Ground-state bootstrap of a loop of three Josephson junctions

Superconducting islands 1 and 2 and the ground, 0, are joined by the junctions 1–0, 1–2 (flux phase π/2) and 2–0. A junction of the default area, 1, has capacitance C and Josephson energy 4, in units of e²/2C. A further capacitance 0.5C joins each of 1–0 and 2–0. H = 4nᵀc⁻¹n + V, where c is the capacitance matrix in units of C, nⱼ = −i ∂/∂φⱼ counts Cooper pairs, with no cut-off, and
  V = −4 cos φ₁ − 4 cos φ₂ + 4 sin(φ₁ − φ₂).
Bound the ground energy E₀ on both sides.

Bounds, including derived ones, are rounded outwards (lower ones down, upper ones up). Gaps and growth factors come from the printed numbers.

Here c = [2.5, −1; −1, 2.5], so the charging energy is (40n₁² + 32n₁n₂ + 40n₂²)/21. The ground state is invariant under (φ₁, φ₂) → (−φ₂, −φ₁). For an angle θ, write i[H, θ] = 2κm with [θ, m] = i, and V′ = i[m, V]. The stationarity of m sin tθ is the recursion 2κt⟨m cos tθ m⟩ = ⟨V′ sin tθ⟩ − ½κt³⟨cos tθ⟩. For instance, at t = 1:
  θ = φ₁: κ = 40/21, m = n₁ + 0.4n₂, V′ = 4 sin φ₁ + 1.6 sin φ₂ + 2.4 cos(φ₁ − φ₂)
    ⟨m cos θ m⟩ = 0.525 − 0.25⟨cos φ₁⟩ + 0.315⟨sin φ₂⟩ − 0.525⟨cos 2φ₁⟩ − 0.21⟨cos(φ₁ + φ₂)⟩ + 0.21⟨cos(φ₁ − φ₂)⟩ + 0.315⟨sin(2φ₁ − φ₂)⟩
  θ = φ₁ − φ₂: κ = 16/7, m = 0.5n₁ − 0.5n₂, V′ = 2 sin φ₁ − 2 sin φ₂ + 4 cos(φ₁ − φ₂)
    ⟨m cos θ m⟩ = (7⟨cos φ₁⟩ + 7⟨cos φ₂⟩ − 8⟨cos(φ₁ − φ₂)⟩ − 7⟨cos(2φ₁ − φ₂)⟩ − 7⟨cos(φ₁ − 2φ₂)⟩ + 14⟨sin(2φ₁ − 2φ₂)⟩)/32

For a real periodic F, H is the local energy ε = (H exp F)/exp F plus a positive form in the operators ∂ⱼ − ∂ⱼF. Take
  F = 0.7 cos φ₁ + 0.7 cos φ₂ − 0.7 sin(φ₁ − φ₂)
  ∂₁F = −0.7 sin φ₁ − 0.7 cos(φ₁ − φ₂)
  ∂₂F = −0.7 sin φ₂ + 0.7 cos(φ₁ − φ₂)
  ε = (−112 − 200 cos φ₁ + 42 sin φ₁ − 200 cos φ₂ − 42 sin φ₂ + 35 cos 2φ₁ + 28 cos(φ₁ + φ₂) − 28 cos(φ₁ − φ₂) + 180 sin(φ₁ − φ₂) + 35 cos 2φ₂ − 42 sin(2φ₁ − φ₂) − 42 sin(φ₁ − 2φ₂) − 42 cos(2φ₁ − 2φ₂))/75
A sum of squares proves ε ≥ −6.84, so E₀ ≥ −6.84. With more harmonics,
  F = 0.78 cos φ₁ − 0.09 sin φ₁ + 0.78 cos φ₂ + 0.09 sin φ₂ − 0.8 sin(φ₁ − φ₂) + 0.05 cos(2φ₁ − 2φ₂)
  ε = (−33550 − 45440 cos φ₁ + 9480 sin φ₁ − 45440 cos φ₂ − 9480 sin φ₂ + 10005 cos 2φ₁ − 2340 sin 2φ₁ + 8220 cos(φ₁ + φ₂) − 8004 cos(φ₁ − φ₂) + 36672 sin(φ₁ − φ₂) + 10005 cos 2φ₂ + 2340 sin 2φ₂ − 3000 cos(2φ₁ − φ₂) − 12660 sin(2φ₁ − φ₂) − 3000 cos(φ₁ − 2φ₂) − 12660 sin(φ₁ − 2φ₂) − 4800 cos(2φ₁ − 2φ₂) + 1560 cos(3φ₁ − 2φ₂) − 180 sin(3φ₁ − 2φ₂) + 1560 cos(2φ₁ − 3φ₂) − 180 sin(2φ₁ − 3φ₂) − 3200 sin(3φ₁ − 3φ₂) + 200 cos(4φ₁ − 4φ₂))/17500
Now ε ≥ −6.5, so E₀ ≥ −6.5.

At level L, an operator O combines products of up to L of V's exponentials, and of up to L − 1 with one nⱼ. Every state has ⟨O†O⟩ ≥ 0, and the ground state is stationary and has ⟨O†[H, O]⟩ ≥ 0 too. The least and greatest ⟨H⟩ that they allow bound E₀, by exactly checked semidefinite duals. The gap is from the lower bound to the best trial energy, relative to the zero-point energy, E₀ − min V ≈ 4.30.

L | operators | lower, from ⟨O†O⟩ alone | lower | upper | gap | seconds
1 | 9 | −6.48 | −6.41 | none | 0.075 | 0.08
2 | 33 | −6.109 | −6.0928 | −5.04 | 0.0012 | 0.5
3 | 75 | −6.0904 | −6.087582 | −6.026 | 1.3×10⁻⁵ | 5

Trial states give E₀ ≤ −5.64 (a product state) and E₀ ≤ −6.087524 (all |nⱼ| ≤ 15). With constraints left out at level 2:

restriction | lower | distance from the best trial energy grows by
no exponential multiplies an nⱼ | −6.156 | ×13
only multiples of one term's angle | −6.0954 | ×1.5
⟨O†[H, O]⟩ ≥ 0 only at level 1, stationarity kept | −6.107 | ×3.7
no product of two exponentials | −6.125 | ×7.1
no new operator uses φ₁ or φ₂ | −6.24 | ×29

The constraints bound other means too. The last two columns are uncertified.

mean of | certified at level 2, with ⟨H⟩ ≤ the trial energy | an optimum of ⟨O†O⟩ ≥ 0 at level 1 | product state
cos φ₁ | [0.6801, 0.6829] | 0.68 | 0.71
sin(φ₁ − φ₂) | [−0.6603, −0.6562] | −0.66 | −0.53
n₁² | [0.633, 0.645] | 0.52 | 0.57
n₁n₂ | [−0.2897, −0.2813] | −0.23 | 0 within 10⁻⁴
cos(φ₁ − φ₂) | [0.3828, 0.3858] | 0.39 | 0.37

O = −0.9 cos φ₁ − sin φ₁ + 0.9 cos φ₂ − sin φ₂ has zero mean, ⟨O[H, O]⟩ ≤ 6.275 and ⟨O²⟩ ≥ 1.55, so E₁ − E₀ ≤ 4.049 (diagonalization gives 3.721). With a flux phase of 0 on junction 1–2 instead, level 2 and a trial state put E₀ in [−7.3454, −7.3397], lower by at least 1.25. With a flux phase of π on junction 1–2 instead, level 2 and a trial state put E₀ in [−3.2373, −3.2329], higher by at least 2.85. The harmonic approximation min V + ½Σω, with min V ≈ −10.392 and ω ≈ 4.30, 4.87, gives −5.807, which is provably too high.